An off-centre donor in a parabolic well

The confinement has ω_z = 0.5. In effective atomic units and without spin, H = ½p² + 0.125(z − 1)² − 1/r. Enclose E, the lowest level with L_z = m = 0, in the 3D continuum.

Bounds, including intermediate ones, are rounded outwards (lower ones down, upper ones up). Gaps and percentages come from the printed numbers.

Expanded, H = H₀ − 1/r with H₀ = ½p² + 0.125z² − 0.25z + 0.125. Its spectrum in the sector starts at E₀ = 0.5·0.5 = 0.25.

Dropping the harmonic terms leaves the Coulomb level n = 1, so E ≥ −1/2. Giving 0.47p² to the attraction puts its level n = 1 at −0.5/0.94. Then H₀ − 0.47p² starts at 0.25·√0.06 ≥ 0.0612. Together, E ≥ −0.4708. From above, the trial function e^(−λr) with nℓ = 1s has ⟨H⟩ = 0.5λ² − λ + 0.125 + 0.125/λ², and λ = 1.2 gives E ≤ −0.2681.

To prove E ≥ ε, show that H − ε has no negative eigenvalue. For a share t of the kinetic energy, write H − ε = [t(p² + λ²)/2 − 1/r] + W. The bracket is diagonal in the Sturmians, which are Coulomb functions with the common exponent λ and ⟨1/r⟩ = 1. Its entries are tλn − 1, with n = radial nodes + ℓ + 1, so only the first few are negative. If W ≥ 0, then W ≥ WP(PWP)⁻¹PW for any projector P (Aronszajn), and with P on a few Sturmians that leaves a finite matrix. For one function φ, with w = ⟨s, Wφ⟩ on each Sturmian s, the determinant changes sign, so that one negative eigenvalue is lifted, if ⟨φ, Wφ⟩ + Σw²/(tλn − 1) < 0. Sturmians left out of a table have w = 0.

Take t = 0.61, λ = 1.3 and ε = −0.364. Then H₀ − 0.305p² starts at 0.25·√0.39 ≥ 0.15612. That is at least ε + tλ²/2 = 0.15145, so W ≥ 0. For the single Sturmian φ with nℓ = 1s,
  Wφ = [0.507/r − 0.356 + 0.125z² − 0.25z]φ.
The table has each operator's element between s and φ at λ = 1. By scaling, w is their sum with the weights −0.356/1.3 ≈ −0.27385, 0.125/1.3³ ≈ 0.056896 and −0.25/1.3² ≈ −0.14793, plus 0.507 for s = φ.
s (nℓ) | overlap | z² | z | w | tλn − 1 | w²/(tλn − 1)
1s | 1 | 1 | 0 | 0.2900 | −0.207 | −0.4063
2s | −√2/2 | −3√2/2 | 0 | 0.07295 | 0.586 | 0.009081
2p | 0 | 0 | √2 | −0.2092 | 0.586 | 0.07468
3s | 0 | √3 | 0 | 0.09855 | 1.379 | 0.007043
3p | 0 | 0 | −√2/2 | 0.1046 | 1.379 | 0.007934
3d | 0 | √6 | 0 | 0.1394 | 1.379 | 0.01409
4s | 0 | −1/2 | 0 | −0.02845 | 2.172 | 3.7e-4
4d | 0 | −1 | 0 | −0.05690 | 2.172 | 0.0015
The last column and ⟨φ, Wφ⟩ = 0.2900 add up to −0.0016 < 0. That lifts the bracket's only negative entry, so E ≥ −0.364.

A mixture φ = Σ c·s does better, at t = 0.66, λ = 1.2 and ε = −0.34. Then H₀ − 0.33p² starts at 0.25·√0.34 ≥ 0.14577. That covers ε + tλ²/2 = 0.1352. With ⟨X⟩ for ⟨s, Xφ⟩ at λ = 1.2,
  w = ⟨s, Wφ⟩ = 0.408·n·c − 0.255⟨1⟩ + 0.125⟨z²⟩ − 0.25⟨z⟩.
s (nℓ) | c | ⟨1⟩ | ⟨z²⟩ | ⟨z⟩ | w | tλn − 1 | w²/(tλn − 1)
1s | 15 | 12.500 | 8.6806 | 1.9642 | 3.5265 | −0.208 | −59.789
2s | 0 | −8.83883 | −18.4142 | −4.16667 | 0.99379 | 0.584 | 1.6911
2p | 2 | 3.33333 | 10.4167 | 14.7314 | −1.5988 | 0.584 | 4.3770
3s | 0 | 0 | 15.035 | 3.4021 | 1.0289 | 1.376 | 0.76936
3p | 0 | −1.66667 | −15.6250 | −7.36570 | 0.31330 | 1.376 | 0.0713
3d | 0 | 0 | 21.263 | 4.8113 | 1.4551 | 1.376 | 1.5387
4s | 0 | 0 | −4.3403 | −0.98209 | −0.29702 | 2.168 | 0.0407
4p | 0 | 0 | 9.8821 | 0 | 1.2353 | 2.168 | 0.70386
4d | 0 | 0 | −8.6806 | −1.9642 | −0.59403 | 2.168 | 0.163
4f | 0 | 0 | 8.7841 | 0 | 1.0980 | 2.168 | 0.55609
5p | 0 | 0 | −2.3292 | 0 | −0.29115 | 2.96 | 0.0286
5f | 0 | 0 | −3.1056 | 0 | −0.38820 | 2.96 | 0.0509
Here Σ cw = 49.70 and the last column sums to −49.80. Their total is negative, so E ≥ −0.34.

Now P takes all Sturmians with n ≤ N. The upper bound is Rayleigh–Ritz's in the same shells, with its own λ, and both are checked in interval arithmetic.
N | functions | λ | t | lower | upper | gap/binding | seconds, given λ
1 | 1 | 1.3 | 0.61 | −0.363 | −0.268 | 0.16 | 0.03
2 | 3 | 1.1 | 0.76 | −0.3380 | −0.320 | 0.031 | 0.03
3 | 6 | 1 | 0.85 | −0.3340 | −0.3270 | 0.012 | 0.03
5 | 15 | 1.2 | 0.66 | −0.33157 | −0.33099 | 0.0010 | 0.03
7 | 28 | 2 | 0.27 | −0.331401 | −0.331323 | 1.3e-4 | 0.03
10 | 55 | 2 | 0.27 | −0.3313571 | −0.33135434 | 4.7e-6 | 0.04
14 | 105 | 2 | 0.27 | −0.331355201 | −0.331355165 | 6.2e-8 | 0.07
The binding energy obeys 0.581355165 ≤ E₀ − E ≤ 0.581355201, and relative gaps use its lower end. The earlier lower bounds fall short of the best upper one by 29% (free atom), 24% (shared kinetic energy), 5.6% (one-function projection) and 1.5% (mixture).

Perturbation theory from −1/2 adds 0.25 at first order, and −43/768 (ℓ = 0), −9/64 (ℓ = 1) and −5/96 (ℓ = 2) at second order. Its total, −0.499, is below the best lower bound by 29% of the binding energy.

Keeping only the lowest angular momenta, at N = 7 and the same λ, with t searched afresh:
max ℓ | its weight in ψ at N = 14 (uncertified) | lower | upper
0 | 0.9409 | −0.391 | −0.275
1 | 0.0527 | −0.3366 | −0.3254
2 | 0.0043 | −0.3340 | −0.3284
3 | 0.0020 | −0.33158 | −0.33110
4 | 4.6e-5 | −0.33158 | −0.33113

The best Ritz function's moments (uncertified), with the first trial's in brackets, are ⟨1/r⟩ ≈ 1.03 (1.20), ⟨x² + y²⟩ ≈ 1.90 (1.39), ⟨z²⟩ ≈ 0.804 (0.694) and ⟨z⟩ ≈ 0.380 (0).

Varying the offset, which leaves E₀ the same:
offset | binding at least | at most
0.1 | 0.66071 | 0.66075
0.6 | 0.63208 | 0.63213
1 | 0.58135 | 0.58136
1.3 | 0.52928 | 0.52929

The sector's lowest level of H + gz is concave in g, and its slope is the mean ⟨z⟩. So the chords between lower bounds at ±g and E ≤ −0.331355165 enclose that mean.
g | lower at g | lower at −g | mean ≥ | ≤
0.07 | −0.309141624 | −0.362873728 | 0.31 | 0.46
0.007 | −0.328743860 | −0.334058882 | 0.373 | 0.387
0.0008 | −0.331052121 | −0.331659486 | 0.3788 | 0.3805